Casimir bounds for spins 1/2 and 1 on a triangular bipyramid

Sites 1, 2, 3 have spin s = 1; sites 4, 5 have spin s = 1/2. H = Σ J Sᵢ·Sⱼ over 9 bonds:
J = 2 on 1–2, 1–3, 2–3
J = 1 on 1–4, 1–5, 2–4, 2–5, 3–4, 3–5
Bound E₀, the lowest of its 108 energies, by splitting H into solvable pieces.

Bounds are rounded outwards (lower ones down, upper ones up). Gaps come from the printed bounds.

If H is a sum of pieces, E₀ is at least the sum of their lowest eigenvalues. S(A) sums the spins on the sites A, so S(A)² = Σ s(s+1) + 2Σ Sᵢ·Sⱼ. Two such spins of sizes a and b, coupled to c (written a ⊗ b → c), have S(A)·S(B) = [c(c+1) − a(a+1) − b(b+1)]/2. Images are under the 12 symmetries generated by (2 3), (4 5) and (1 2).

Minimizing each bond, E₀ ≥ −3×2×1×(1 + 1) − 6×(1/2)×(1 + 1) = −18. That would need S₁·S(2,3,4,5) = −2×2 − 2×1 = −6, below its minimum −4.

A star is a site with some of its neighbours. A linear program shares the couplings among stars:
  S₁·S(2,3,4,5) ≥ −1×(3 + 1) = −4; likewise S₂·S(1,3,4,5) and S₃·S(1,2,4,5)
Pairs in several pieces get their full J: 2×1 = 2 on 1–2 (and pairs equivalent by symmetry). So E₀ ≥ −3×4 = −12. No weights do better: ⟨Sᵢ·Sⱼ⟩ = −1.5 on 1–2, 1–3, 2–3; −0.5 on 1–4, 1–5, 2–4, 2–5, 3–4, 3–5 obeys all such inequalities at this energy. But it makes S(1,2,3,4)² = 6.75 + 2×(−3×1.5 − 3×0.5) = −5.25, below its minimum 0.75.

Adding triangles and tetrahedra:
  0.5 S(1,2,3,4)² ≥ 0.5×(1/2)×(3/2) = 0.375; likewise S(1,2,3,5)²
Pairs in several pieces get their full J: 2×1 = 2 on 1–2 (and pairs equivalent by symmetry). Subtract the squares' s(s+1) terms, 3×2 + 1×0.75 = 6.75. So E₀ ≥ 2×0.375 − 6.75 = −6.

Any state's mean energy bounds E₀ from above. A collinear state with 2, 3 down frustrates 1–4, 1–5, 2–3 and gives −2×2 − 4×0.5 + 2×0.5 + 2 = −3. In a coupled state Sᵢ acts as gᵢS(A) (projection theorem), with g = 1 at first. Joining A to B adds the energy K times the product S(A)·S(B), where K = Σ J gᵢgⱼ over the bonds between them:
  Align S(1,4,5) to 2: g = 1/4 for s = 1/2 and 1/2 for s = 1, inner bonds 2×1×0.5 = 1.
  Align S(2,3) to 2: g = 1/2, inner bonds 2×1 = 2.
  S(1,4,5) with S(2,3), 2 ⊗ 2 → 0: product (0 − 6 − 6)/2 = −6, K = 2×2×(1/2)×(1/2) + 4×1×(1/4)×(1/2) = 1.5, energy −9.
So E₀ ≤ 1 + 2 − 9 = −6, with S = 0.

method | certified E₀ | relative gap to −6.0000
9 bonds | ≥ −18.0000 | 200%
+ 41 stars | ≥ −12.0000 | 100%
+ 9 triangles and tetrahedra | ≥ −6.0000 | 0
SDP, ⟨O†O⟩ ≥ 0 for O linear in the spins (3 moments, <0.1 s) | ≥ −6.7501 | 13%
SDP, O quadratic (10 moments, <0.1 s) | ≥ −6.2501 | 4.2%
collinear | ≤ −3.0000 | 50%
coupled | ≤ −6.0000 | 0

The bounds meet: E₀ = −6 exactly, and the coupled state minimizes every piece of the last split at once.